The Hartree–Fock weight in quartet NaC, from energy moments

NaC has a bond of 2.24 Å, with z pointing from Na to C. Ĥ is the Coulomb Hamiltonian of 5 electrons (12 more are frozen) in 8 orbitals: 5σ² 6σ¹ 2π² of Hartree–Fock (ROHF) in cc-pVTZ, and the 4 virtual combinations closest to the ANO-RCC-MB space. Its rounded integrals define a finite-basis problem, not the continuum one. Energies are in mEh, with totals counted from E(ROHF) = −199.595 Eh. The spin-averaged Fock levels are 5σ −576 (86% on C), 6σ −27 (94% on C), 2π −12 (94% on C), 7σ 12 (97% on Na), 3π 83 (94% on Na) and 8σ 178 (84% on Na). Percentages are uncertified weights of orbitals on atoms and, below, of vectors in excitations i → a of the ROHF determinant (only the largest are listed).

ψ is the lowest of 144 ⁴A₂ states (in C₂v), with energy E₀. Bound w = |⟨Φ|ψ⟩|², for the ROHF determinant Φ, from its Lanczos coefficients a_k (diagonal) and b_k, which encode its energy moments, and a sharp floor under the second level. Bounds are rounded outwards. Widths are taken from the printed bounds; other table entries, intermediate steps and diagnostics use unrounded values.

As exceptions, (V/D)², the share of the variance and the share of the slack come from the printed numbers.

The second ⁴A₂ level (79% 6σ → 7σ), rounded down, is β = 101. A verified Cholesky factorization of Ĥ − β plus a rank-one term proves that only ψ lies below it (this step needs the whole matrix, and is not timed below). So w is Φ's whole weight below 101. These are the heaviest excitations in ψ, each with the norm V and mean energy D of its part of ĤΦ, and the first-order weight (V/D)² (all uncertified):
excitation | coupling V | energy D | (V/D)² | weight in ψ
5σ 2π → 3π 8σ | 39 | 899 | 0.0019 | 0.0029
5σ → 8σ | 22 | 588 | 0.0014 | 0.0028
2π → 3π | 0 | – | 0 | 0.0024
6σ → 7σ | 0 | – | 0 | 0.0021
6σ 2π → 7σ 3π | 18 | 624 | 0.00083 | 0.0019

Their V² make up 34% of the variance, b₁² = 83.06². With a₁ = 0, Cantelli's inequality gives w ≥ 101²/(101² + 83.06²) ≈ 0.596. Next, a₂ = 845.03, so the Ritz values are 422.515 ∓ √(422.515² + 83.06²) = −8.09 and 853.12. As E₀ is below the first, averaging (Ĥ − 853.12)² in Φ gives w ≤ (83.06² + 853.12²)/861.21² ≈ 0.991 (Gauss). For the other side, the pivots of the Lanczos matrix minus β start from d₁ = −101, with d₂ = 845.03 − 101 + 83.06²/101 = 812.3. Closing the chain with a* = β + b₂²/d₂ = 101 + 401.68²/812.3 = 299.6 makes β an eigenvalue, with the levels −19.3, 101 and 1062.9 (Gauss–Radau) and the lowest eigenvector (1, −0.2318, 0.2920). No spectrum with these moments has less weight below β (Chebyshev–Markov–Stieltjes), so w ≥ 1/(1 + 0.2318² + 0.2920²) ≈ 0.877.

Repeating this for 10 steps (0.7 ms to find a_k and b_k), the lowest levels also enclose E₀ (Lehmann, Ritz). The last column uses the uncertified w = 0.97707:
k | a_k | b_k | d_k | a* | E₀ ≥ | E₀ ≤ | w ≥ | w ≤ | width/(1 − w)
1 | 0 | 83 | −101 | 33 | −68.4 | 0 | 0.596 | 1 | 18
2 | 845 | 402 | 812 | 300 | −19.3 | −8.0 | 0.877 | 0.991 | 5.0
3 | 1272 | 755 | 972 | 688 | −13.4 | −9.4 | 0.937 | 0.986 | 2.1
4 | 1902 | 982 | 1214 | 896 | −11.7 | −9.9 | 0.959 | 0.984 | 1.1
5 | 2278 | 1158 | 1382 | 1071 | −10.98 | −10.20 | 0.968 | 0.982 | 0.61
6 | 2214 | 879 | 1143 | 778 | −10.68 | −10.34 | 0.9736 | 0.9800 | 0.28
7 | 1482 | 714 | 704 | 824 | −10.58 | −10.42 | 0.9754 | 0.9789 | 0.15
8 | 1420 | 769 | 596 | 1093 | −10.551 | −10.474 | 0.9760 | 0.9780 | 0.087
9 | 2404 | 1223 | 1311 | 1242 | −10.535 | −10.493 | 0.9764 | 0.9776 | 0.052
10 | 2683 | 1085 | 1441 | 918 | −10.523 | −10.502 | 0.97675 | 0.97737 | 0.027

At k = 3, 82% of the slack is in the lower bound, whose spectrum puts 0.054 at 101. The true second level has 0.0022, and the heaviest excited levels have 0.0022 at 102 (79% 6σ → 7σ), 0.0040 at 153 (83% 2π → 3π) and 0.0061 at 382 (84% 5σ → 8σ), uncertified. Lowering β to 45 or 12 would leave w ≥ 0.829 or 0.455. Knowing E₀ = −10.51 would give Eckart's w ≥ 101/111.51 ≈ 0.905, and Gordon's w ≤ 1/(1 + (10.51/83.06)²) ≈ 0.985, and then [0.963, 0.981] at k = 2, [0.9722, 0.9790] at k = 3 and [0.9750, 0.9782] at k = 4.

Varying Na–C, with new orbitals each time:
Na–C | b₁ | a₂ | b₂ | β | w ≥ (Cantelli) | w at k = 2 | w later | heaviest excitation
1.90 Å | 84 | 870 | 412 | 112 | 0.638 | [0.893, 0.991] | [0.9770, 0.9814] at k = 6 | 0.35% 5σ → 8σ
2.24 Å | 83 | 845 | 402 | 101 | 0.596 | [0.877, 0.991] | [0.9754, 0.9789] at k = 7 | 0.29% 5σ 2π → 3π 8σ
2.60 Å | 83 | 802 | 384 | 80 | 0.483 | [0.830, 0.990] | [0.9689, 0.9730] at k = 8 | 0.36% 6σ → 7σ
3.00 Å | 84 | 753 | 354 | 55 | 0.301 | [0.729, 0.989] | [0.9577, 0.9617] at k = 10 | 0.66% 6σ → 7σ
3.60 Å | 114 | 756 | 167 | 35 | 0.086 | [0.786, 0.979] | [0.9464, 0.9510] at k = 11 | 1.2% 2π 6σ → 3π 8σ